Shifting the density of four strictly correlated atoms on 9 sites of a face-centred cubic lattice

A finite lattice model has four atoms, at most one per site. With coordinates in units of 1/√2, the sites are A (1,1,0), B (3,1,0), C (2,2,0), D (0,1,1), E (2,1,1), F (1,2,1), G (0,0,2), H (2,0,2), J (1,0,3). The soft-core pair energy 100/(1 + r⁶/27) is rounded to w = 96, 77, 50, 30, 18, 11, 7 at squared distances r² = 1, 2, 3, 4, 5, 6, 7. For 0 ≤ x ≤ 0.9 the mean occupations are ρ = A 1 − x, B 0.4, C 0.3, D x, E 0.6, F 0.9 − x, G 0.3, H 0.1 + x, J 0.4. A plan is a mixture of configurations (lists of occupied sites) with these means, and V(x) is the least mean repulsion of any plan.

The pair energies are
   B  C  D  E  F  G  H  J
A 77 96 96 96 96 50 50 18
B    96 18 96 50  7 50  7
C       50 96 96 11 30  7
D          77 96 96 50 50
E             96 50 96 50
F                50 50 30
G                   77 96
H                      96

Lower bounds. For a potential u on the sites, let c be the least of repulsion minus summed u over the 126 configurations. Averaging over a plan gives V(x) ≥ c + Σ u_i ρ_i(x), a line of slope u_D + u_H − u_A − u_F. Each u below is optimal at the stated x, and a configuration that attains c is in brackets.
1. At x = 0, u = (233, 125, 190, 155, 233, 229, 52, 75, 0) has c = 433 − 742 = −309 (ABDF) and Σuρ = 709 − 232x, so V ≥ 400 − 232x.
2. At x = 0.9, u = (75, 0, 12, 102, 148, 75, 59, 121, 32) has c = 419 − 403 = 16 (AEGH) and Σuρ = 277.5 + 73x, so V ≥ 293.5 + 73x.
3. Lines 1 and 2 cross at x ≈ 0.35, where u = (128, 55, 78, 86, 163, 101, 36, 78, 0) has c = 341 − 347 = −6 (ABDH) and Σuρ = 380.7 − 65x, so V ≥ 374.7 − 65x.
4. Lines 1 and 3 cross at x ≈ 0.15, where u = (195, 106, 151, 136, 214, 190, 52, 95, 0) has c = 330 − 543 = −213 (ABFG) and Σuρ = 607.2 − 154x, so V ≥ 394.2 − 154x.
5. Lines 2 and 3 cross at x ≈ 0.59, where u = (89, 0, 30, 81, 135, 80, 42, 89, 18) has c = 314 − 250 = 64 (ACGH) and Σuρ = 279.7 + x, so V ≥ 343.7 + x.
6. Lines 1 and 4 cross at x ≈ 0.07, where u = (233, 125, 170, 155, 233, 209, 52, 95, 0) has c = 433 − 722 = −289 (ABDF) and Σuρ = 687 − 192x, so V ≥ 398 − 192x.
7. Lines 3 and 4 cross at x ≈ 0.22, where u = (145, 72, 95, 86, 180, 118, 36, 95, 0) has c = 341 − 398 = −57 (ABDH) and Σuρ = 436.8 − 82x, so V ≥ 379.8 − 82x.
8. Lines 3 and 5 cross at x ≈ 0.47, where u = (123, 40, 58, 91, 163, 96, 46, 83, 0) has c = 341 − 337 = 4 (ABDH) and Σuρ = 362.7 − 45x, so V ≥ 366.7 − 45x.
9. Lines 2 and 5 cross at x ≈ 0.70, where u = (89, 0, 30, 82, 135, 80, 43, 90, 19) has c = 314 − 252 = 62 (ACGH) and Σuρ = 280.5 + 3x, so V ≥ 342.5 + 3x.

Upper bounds. At both ends, and wherever the highest line changes, a plan attains it:
x = 0: 0.2 ABEF + 0.2 ABFJ + 0.2 AEFG + 0.1 ACEG + 0.1 ACFH + 0.1 ACFJ + 0.1 AEFJ costs 0.2·511 + 0.2·278 + 0.2·438 + 0.1·399 + 0.1·418 + 0.1·343 + 0.1·386 = 400.
Lines 1 and 6, x = 2/40 = 0.05: 0.25 ABFJ + 0.15 ACEG + 0.15 ACFH + 0.15 AEFG + 0.15 AEFJ + 0.1 ABEF + 0.05 BDEF costs 0.25·278 + 0.15·399 + 0.15·418 + 0.15·438 + 0.15·386 + 0.1·511 + 0.05·433 = 388.4.
Lines 6 and 4, x = 3.8/38 = 0.1: 0.2 ABFJ + 0.2 ACEG + 0.2 AEFJ + 0.1 ABFH + 0.1 ACFH + 0.1 AEFG + 0.1 BDEF costs 0.2·278 + 0.2·399 + 0.2·386 + 0.1·373 + 0.1·418 + 0.1·438 + 0.1·433 = 378.8.
Lines 4 and 7, x = 14.4/72 = 0.2: 0.3 ACEG + 0.3 AEFJ + 0.2 BDFH + 0.1 ABFH + 0.1 ABFJ costs 0.3·399 + 0.3·386 + 0.2·314 + 0.1·373 + 0.1·278 = 363.4.
Lines 7 and 3, x = 5.1/17 = 0.3: 0.3 AEFJ + 0.2 BDFH + 0.1 ABEG + 0.1 ABFJ + 0.1 ACEG + 0.1 ACGH + 0.1 CDEH costs 0.3·386 + 0.2·314 + 0.1·376 + 0.1·278 + 0.1·399 + 0.1·314 + 0.1·399 = 355.2.
Lines 3 and 8, x = 8/20 = 0.4: 0.3 AEFJ + 0.2 ACGH + 0.2 BDFH + 0.1 ABEG + 0.1 BDEJ + 0.1 CDEH costs 0.3·386 + 0.2·314 + 0.2·314 + 0.1·376 + 0.1·298 + 0.1·399 = 348.7.
Lines 8 and 5, x = 23/46 = 0.5: 0.2 ACGH + 0.2 AEFJ + 0.2 BDEJ + 0.2 BDFH + 0.1 AEGH + 0.1 CDEH costs 0.2·314 + 0.2·386 + 0.2·298 + 0.2·314 + 0.1·419 + 0.1·399 = 344.2.
Lines 5 and 9, x = 1.2/2 = 0.6: 0.2 BDEJ + 0.2 BDFH + 0.1 ACGH + 0.1 ADEJ + 0.1 AEGH + 0.1 AFHJ + 0.1 CDEH + 0.1 CEGH costs 0.2·298 + 0.2·314 + 0.1·314 + 0.1·387 + 0.1·419 + 0.1·340 + 0.1·399 + 0.1·360 = 344.3.
Lines 9 and 2, x = 49/70 = 0.7: 0.3 AEGH + 0.2 BDEJ + 0.2 BDFH + 0.2 CDHJ + 0.1 CDEH costs 0.3·419 + 0.2·298 + 0.2·314 + 0.2·283 + 0.1·399 = 344.6.
x = 0.9: 0.3 BDEH + 0.3 CDHJ + 0.2 DEGH + 0.1 AEGH + 0.1 BDHJ costs 0.3·387 + 0.3·283 + 0.2·446 + 0.1·419 + 0.1·271 = 359.2.
Mixing neighbouring plans attains it in between, so V is exact throughout. Its greatest sag below its end-to-end chord is 33.17, and relative to that the largest gap was 99.53% with 2 lines, 24% with 3 or 4, 4.2% with 5 to 7 and 0.59% with 8.

At a kink two potentials are optimal, so their difference stops a combination of counts n from fluctuating:
x | slope | in every optimal plan
0.05 | −232 → −192 | n(H) − n(CF) = −1
0.1 | −192 → −154 | n(GHJ) − n(A) = 0
0.2 | −154 → −82 | 25n(HJ) + 17n(G) + 8n(BE) − 3n(C) − 11n(F) = 22, and also n(CF) = 1
0.3 | −82 → −65 | n(DGJ) = 1
0.4 | −65 → −45 | 3n(G) + 2n(DH) + n(EJ) − 2n(B) − 3n(C) = 2
0.5 | −45 → 1 | 23n(J) + 17n(H) + 12n(G) + 9n(D) + 6n(F) − 3n(A) − 6n(B) = 26, and also n(HJ) = 1
0.6 | 1 → 3 | n(DGHJ) = 2
0.7 | 3 → 73 | 18n(H) + 7n(D) + 3n(G) − 13n(B) − 18n(F) − 27n(A) − 31n(C) = −6, and also n(DG) = 1
For any bias b between −154 and −82, V(x) − bx is least at x = 0.2.